Valence bonds for a Heisenberg magnet on a graph of six sites and eight bonds

Site i has spin sᵢ and spin vector Sᵢ (ħ = 1). Enclose the lowest level E₀ of total spin 0, for
  (a) H = −S₁·S₂ + 3S₁·S₃ − S₂·S₃ + 3S₂·S₄ + 3S₃·S₅ − S₄·S₅ + 3S₄·S₆ − S₅·S₆, with all spins 1/2
  (b) H = S₁·S₂ + 2S₁·S₃ + S₂·S₃ + 2S₂·S₄ + 2S₃·S₅ + S₄·S₅ + S₄·S₆ + 2S₅·S₆, with all spins 1/2
  (c) H = 2S₁·S₂ + 2S₁·S₃ + S₂·S₃ + S₂·S₄ + 2S₃·S₅ + S₄·S₅ + 2S₄·S₆ + 2S₅·S₆, with all spins 1/2

Bounds, including those on percentages, are rounded outwards (lower ones down, upper ones up). Percentages come from the rounded numbers as printed.

(a) Let (i j) be the singlet ↑ᵢ↓ⱼ − ↓ᵢ↑ⱼ. A basis is a = (1 2)(3 4)(5 6), b = (1 6)(2 3)(4 5), c = (1 2)(3 6)(4 5), d = (1 4)(2 3)(5 6), e = (1 6)(2 5)(3 4). The operator Tᵢⱼ = ½ − 2Sᵢ·Sⱼ is 1 minus the swap, and crossed bonds reduce by (1 3)(2 4) = (1 2)(3 4) + (1 4)(2 3). It turns a, b, c, d, e into
  T₁₂: 2a, −c, 2c, −a, −a
  T₁₃: a + d, b + c, b + c, a + d, −a − b − c − d
  T₂₃: −d, 2b, −b, 2d, −b
  T₂₄: a + d, b + e, −a − b − d − e, a + d, b + e
  T₃₅: a + c, b + e, a + c, −a − b − c − e, b + e
  T₄₅: −c, 2b, 2c, −b, −b
  T₄₆: a + c, b + d, a + c, b + d, −a − b − c − d
  T₅₆: 2a, −d, −a, 2d, −a
Here H = 2 + K/2 with K = T₁₂ − 3T₁₃ + T₂₃ − 3T₂₄ − 3T₃₅ + T₄₅ − 3T₄₆ + T₅₆, and
  Ka = −8a − 7c − 7d
  Kb = −8b − 4c − 4d − 6e
  Kc = −4a − b − 5c + 3d + 3e
  Kd = −4a − b + 3c − 5d + 3e
  Ke = 4a − 2b + 6c + 6d − 6e

The characteristic polynomial is x⁵ + 32x⁴ + 284x³ − 104x² − 10128x − 27264 = (x + 8)(x⁴ + 24x³ + 92x² − 840x − 3408). At x = −15.46 − u, x⁴ + 24x³ + 92x² − 840x − 3408 is u⁴ + 37.84u³ + 412.9496u² + 1256.28…u + 11.14…, which has no zero for u ≥ 0, and at x = −15.45 it has the other sign, about −1.37. The factor x + 8 vanishes at −8. So the lowest root lies between −15.46 and −15.45. Hence −5.73 ≤ E₀ ≤ −5.725. The best single pairing, (1 6)(2 4)(3 5), has −9/2, so resonance supplies between 21% and 22% of E₀.

(b) Here H = 3 + K/2 with K = −T₁₂ − 2T₁₃ − T₂₃ − 2T₂₄ − 2T₃₅ − T₄₅ − T₄₆ − 2T₅₆, and
  Ka = −13a − 2c − 3d
  Kb = −11b − c + d − 4e
  Kc = a + b − 9c + 2d + 2e
  Kd = −a + 2b + 2c − 11d + 2e
  Ke = 6a + b + 3c + 3d − 4e

The characteristic polynomial is x⁵ + 48x⁴ + 884x³ + 7768x² + 32240x + 49536 = (x + 8)(x⁴ + 40x³ + 564x² + 3256x + 6192). At x = −15.54 − u, x⁴ + 40x³ + 564x² + 3256x + 6192 is u⁴ + 22.16u³ + 148.1496u² + 305.24…u + 2.03…, and at x = −15.53 it is about −1.00. The factor x + 8 vanishes at −8. So the lowest root lies between −15.54 and −15.53. Hence −4.77 ≤ E₀ ≤ −4.765. The best single pairing, (1 3)(2 4)(5 6), has −9/2, so resonance supplies between 5.5% and 5.7% of E₀.

(c) Here H = 13/4 + K/2 with K = −2T₁₂ − 2T₁₃ − T₂₃ − T₂₄ − 2T₃₅ − T₄₅ − 2T₄₆ − 2T₅₆, and
  Ka = −15a − 3c − 2d
  Kb = −11b − 3e
  Kc = −a − 12c + d + e
  Kd = a + b + 2c − 11d + 2e
  Ke = 8a + 3b + 4c + 4d − 3e

The characteristic polynomial is x⁵ + 52x⁴ + 1036x³ + 9772x² + 42676x + 65560 = (x + 10)(x⁴ + 42x³ + 616x² + 3612x + 6556). At x = −16.15 − u, x⁴ + 42x³ + 616x² + 3612x + 6556 is u⁴ + 22.6u³ + 146.035u² + 270.2985u + 1.33…, and at x = −16.14 it is about −1.35. The factor x + 10 vanishes at −10. So the lowest root lies between −16.15 and −16.14. Hence −4.825 ≤ E₀ ≤ −4.82. The best single pairing, (1 2)(3 5)(4 6), has −9/2, so resonance supplies between 6.6% and 6.8% of E₀.